Frustrating spins 1/2 on a 12-site fragment of the face-centred cubic lattice

All 12 sites have spin s = 1/2. H = Σ J Sᵢ·Sⱼ over 21 bonds:
J = 1 on 1–3, 2–5, 3–9, 4–5, 4–8, 4–10, 5–6, 5–9, 7–8, 8–9, 8–11, 10–12
J = x on 2–4, 3–5, 3–8, 4–7, 5–8, 5–10, 6–9, 8–10, 9–11
As x rises from 0, bound the first point x* at which the ground state's total spin changes.

Bounds are rounded outwards (lower ones down, upper ones up), and the intercepts and slopes of the states' lines are rounded up. Percentages come from the printed bounds.

Write H = A + xB. For x ≤ 0, Lieb–Mattis applies to the sublattices {1,2,4,6,7,9,11,12} and {3,5,8,10}, of spins 8×1/2 = 4 and 4×1/2 = 2, so S = 2. Let E be the lowest energy with S = 2, and F that of the other 6 sectors. Certified diagonalization (<0.1 s) gives, at x = 0:
S | multiplets | energy ≥ | slope ⟨B⟩ ≤
0 | 132 | −4.209 | 0.527
1 | 297 | −4.514 | 0.869
2 | 275 | −4.763 | 1.483
3 | 154 | −3.504 | 1.462
4 | 54 | −2.147 | 1.094
5 | 11 | 0.041 | 1.697
The one sector left out has energy ≥ 2.999.

Split B into solvable pieces, with S(…) summing spins:
  0.5 S(3,10)·S(5,8) ≥ −0.5×1×(1 + 1) = −1
  0.25 S(3,5,8)² ≥ 0.25×(1/2)×(3/2) = 0.1875; likewise S(5,8,10)²
  S₄·S(2,7) ≥ −(1/2)×(1 + 1) = −1; likewise S₉·S(6,11)
Pairs in several pieces get their full J: 2×0.5 = 1 on 3–5, 5–8 (and pairs equivalent by symmetry). Subtract the squares' s(s+1) terms, 1.5×0.75 = 1.125. So B ≥ −1 + 2×0.1875 − 2×1 − 1.125 = −3.75. By Weyl, F ≥ −4.514 − 3.75x while E's state at x = 0 gives E ≤ −4.762 + 1.483x, so x* ≥ 0.248/5.233 ≥ 0.0473.

E and F are concave, so they lie above their chords and below their states' lines ⟨A⟩ + x⟨B⟩. The spin holds while one of E's lines is under F's chords, and has changed once one of F's lines is under E's chords. A coarse scan first finds the spin changed at x = 0.5, so start there.
x = 0.5: E ≥ −4.176 with line −4.556 + 0.762x, and F ≥ −4.335 (S = 0) with line −3.767 − 1.134x.
  −4.762 + 1.483x minus F's chord is −0.248 at 0 and 0.3145 at 0.5, so x* ≥ 0.5×0.248/0.5625 ≥ 0.22.
  −3.767 − 1.134x minus E's chord is 0.996 at 0 and −0.158 at 0.5, so x* ≤ 0.5×0.996/1.154 ≤ 0.44.
x = 0.3: E ≥ −4.368 with line −4.705 + 1.127x, and F ≥ −4.309 (S = 1) with line −4.449 + 0.47x.
  [0, 0.3] is safe: at worst, at 0.3, −4.366 < −4.309.
  −4.705 + 1.127x minus F's chord is −0.0579 at 0.3 and 0.1935 at 0.5, so x* ≥ 0.3 + 0.2×0.0579/0.2514 ≥ 0.346.
  −4.449 + 0.47x minus E's chord is 0.06 at 0.3 and −0.038 at 0.5, so x* ≤ 0.3 + 0.2×0.06/0.098 ≤ 0.423.
x = 0.4: E ≥ −4.263 with line −4.648 + 0.965x, and F ≥ −4.27 (S = 1) with line −4.387 + 0.294x.
  −4.648 + 0.965x minus F's chord is −0.0495 at 0.3 and 0.008 at 0.4, so x* ≥ 0.3 + 0.1×0.0495/0.0575 ≥ 0.3860.
  −4.387 + 0.294x minus E's chord is 0.0692 at 0.3 and −0.0064 at 0.4, so x* ≤ 0.3 + 0.1×0.0692/0.0756 ≤ 0.3916.
x = 0.39: E ≥ −4.2722 with line −4.6551 + 0.9821x, and F ≥ −4.2731 (S = 1) with line −4.3947 + 0.3122x.
  −4.6551 + 0.9821x minus F's chord is −0.05147 at 0.3 and 0.001019 at 0.39, so x* ≥ 0.3 + 0.09×0.05147/0.052489 ≥ 0.3882.
  −4.3947 + 0.3122x minus E's chord is 0.06696 at 0.3 and −0.000742 at 0.39, so x* ≤ 0.3 + 0.09×0.06696/0.067702 ≤ 0.3891.

So 0.3882 ≤ x* ≤ 0.3891. The width is 0.23% of the lower end, and Weyl's bound reached 12% of that end. To first order in x, S = 1 would cross at (−4.514 + 4.763)/(1.483 − 0.869) ≈ 0.406. Classical spins start to cant near 0.276. Further diagonalization finds a ground state with S = 1 at x = 0.39; S = 0 at x = 0.5, 1, 1.5, 2, 3, 5 and 10.